The one-dimensional soft-Coulomb model of H₅⁺

Four electrons on a continuous line repel by w(r) = 1/√(r² + 0.25), in atomic units. Fixed nuclei of charges 1, 1, 1, 1 and 1 at x = −3, −1.5, 0, 1.5 and 3 attract each with v(x) = −1/√((x + 3)² + 0.25) − 1/√((x + 1.5)² + 0.25) − 1/√(x² + 0.25) − 1/√((x − 1.5)² + 0.25) − 1/√((x − 3)² + 0.25). E is the lowest singlet, and E′ the lowest triplet. Nuclear repulsion is not included.

Bounds, including those on v and orbital energies, are rounded outwards (lower ones down, upper ones up). Gaps come from the printed numbers.

Cutting the line at ±9 with Neumann conditions can only lower E, and v ≥ −0.589 outside. With one, two, three or four electrons out there, their repulsion dropped and the rest bounded as below, the energy is at least −8.292 − 0.589 = −8.881, −6.238 − 2 × 0.589 = −7.416, −3.467 − 3 × 0.589 = −5.234 or −4 × 0.589 = −2.356. So a lower bound for |x| < 9 holds on the whole line, up to −8.881.

At the nuclei, v(0) = −1/√9.25 − 1/√2.5 − 2 − 1/√2.5 − 1/√9.25 = −3.923, v(1.5) = −1/√20.5 − 1/√9.25 − 1/√2.5 − 2 − 1/√2.5 = −3.815 and v(3) = −1/√36.25 − 1/√20.5 − 1/√9.25 − 1/√2.5 − 2 = −3.348. Inside the cuts, orbitals 1 to 6 have energies of at least −3.467, −3.114, −2.705, −2.238, −1.776, −1.178. Dropping w gives E ≥ −2 × 3.467 − 2 × 3.114 = −13.162.

A preliminary trial state gives E ≤ −9.69. Bazley's inequality w ≥ P[P(w + c)⁻¹P]⁻¹P − c holds for any projection P and shift c > 0. If P keeps the orbital products with energy under the cutoff −9.69 + 6c, all others stay at or above −9.69, and a finite matrix gives the bound. Projected singly, the pairs in the orbitals (1,1,2,2), even or odd under exchange, would trade means for harmonic means:
pair | number | ⟨w⟩ | 1/⟨1/(w + 0.1)⟩ − 0.1
(1,1) even | 1 | 0.950 | 0.702
(1,2) odd | 3 | 0.719 − 0.270 ≈ 0.449 | 0.385
(1,2) even | 1 | 0.719 + 0.270 ≈ 0.989 | 0.745
(2,2) even | 1 | 0.754 | 0.463
First order is about −13.162 + 0.950 + 3 × 0.449 + 0.989 + 0.754 ≈ −9.122. The cutoff −9.09 keeps 142 singlets and gives −9.757. The best trial state's main configurations in the first eight orbitals have these uncertified weights.
orbitals | energy | in that matrix's lowest state | in the best trial state
(1,1,2,2) | −2 × 3.467 − 2 × 3.114 = −13.162 | 0.5792 | 0.5570
(1,1,2,4) | −2 × 3.467 − 3.114 − 2.238 = −12.286 | 0.1676 | 0.1722
(1,2,2,3) | −3.467 − 2 × 3.114 − 2.705 = −12.400 | 0.1395 | 0.1375
(1,1,3,3) | −2 × 3.467 − 2 × 2.705 = −12.344 | 0.0419 | 0.0444
(1,2,2,5) | −3.467 − 2 × 3.114 − 1.776 = −11.471 | 0.0139 | 0.0150
(1,2,3,4) | −3.467 − 3.114 − 2.705 − 2.238 = −11.524 | 0.0106 | 0.0111
(1,1,2,6) | −2 × 3.467 − 3.114 − 1.178 = −11.226 | 0.0083 | 0.0096
all others | – | 0.0390 | 0.0532

Rayleigh–Ritz with walls at ±9 gives upper bounds, and gaps are relative to w's effect, 3.45.
c | cutoff | Neumann states | lower | upper | gap | time
0.1 | −9.09 | 142 | −9.757 | −9.702 | 1.6% | 60 ms
0.3 | −7.89 | 347 | −9.736 | −9.710 | 0.75% | 0.13 s
0.7 | −5.49 | 1360 | −9.7235 | −9.7140 | 0.28% | 1.0 s
So −9.7235 ≤ E ≤ −9.7140. Removing electrons in turn (the least spin is lowest, by Lieb–Mattis) leaves H₅²⁺ in [−8.2895, −8.2862], costing 1.4245 to 1.4373, then H₅³⁺ in [−6.23702, −6.23700], costing 2.04918 to 2.05250, then H₅⁴⁺ in [−3.46666, −3.46665], costing 2.77034 to 2.77037.

The same method encloses the other state.
state | bound without w (inside the cuts) | main orbitals and weight | lower | upper | minus E
lowest triplet | −12.753 | (1,1,2,3), 65% | −9.562 | −9.546 | [0.1520, 0.1775]

Moving the five nuclei gives:
spacings | nuclear repulsion | that plus E | E′ − E
0.5, 0.5, 0.5, 0.5 | 4w(0.5) + 3w(1) + 2w(1.5) + w(2) = 10.0901 | [−4.471, −4.439] | [0.716, 0.779]
1, 1, 1, 1 | 4w(1) + 3w(2) + 2w(3) + w(4) = 5.9386 | [−5.730, −5.703] | [0.371, 0.426]
1.5, 1.5, 1.5, 1.5 | 4w(1.5) + 3w(3) + 2w(4.5) + w(6) = 4.12403 | [−5.5995, −5.5899] | [0.1520, 0.1775]
2, 2, 2, 2 | 4w(2) + 3w(4) + 2w(6) + w(8) = 3.1414 | [−5.325, −5.311] | [0.051, 0.086]
3, 3, 3, 3 | 4w(3) + 3w(6) + 2w(9) + w(12) = 2.1186 | [−4.9354, −4.9304] | [0.0053, 0.0160]
So along this path the total has a local minimum between (0.5, 0.5, 0.5, 0.5) and (1.5, 1.5, 1.5, 1.5).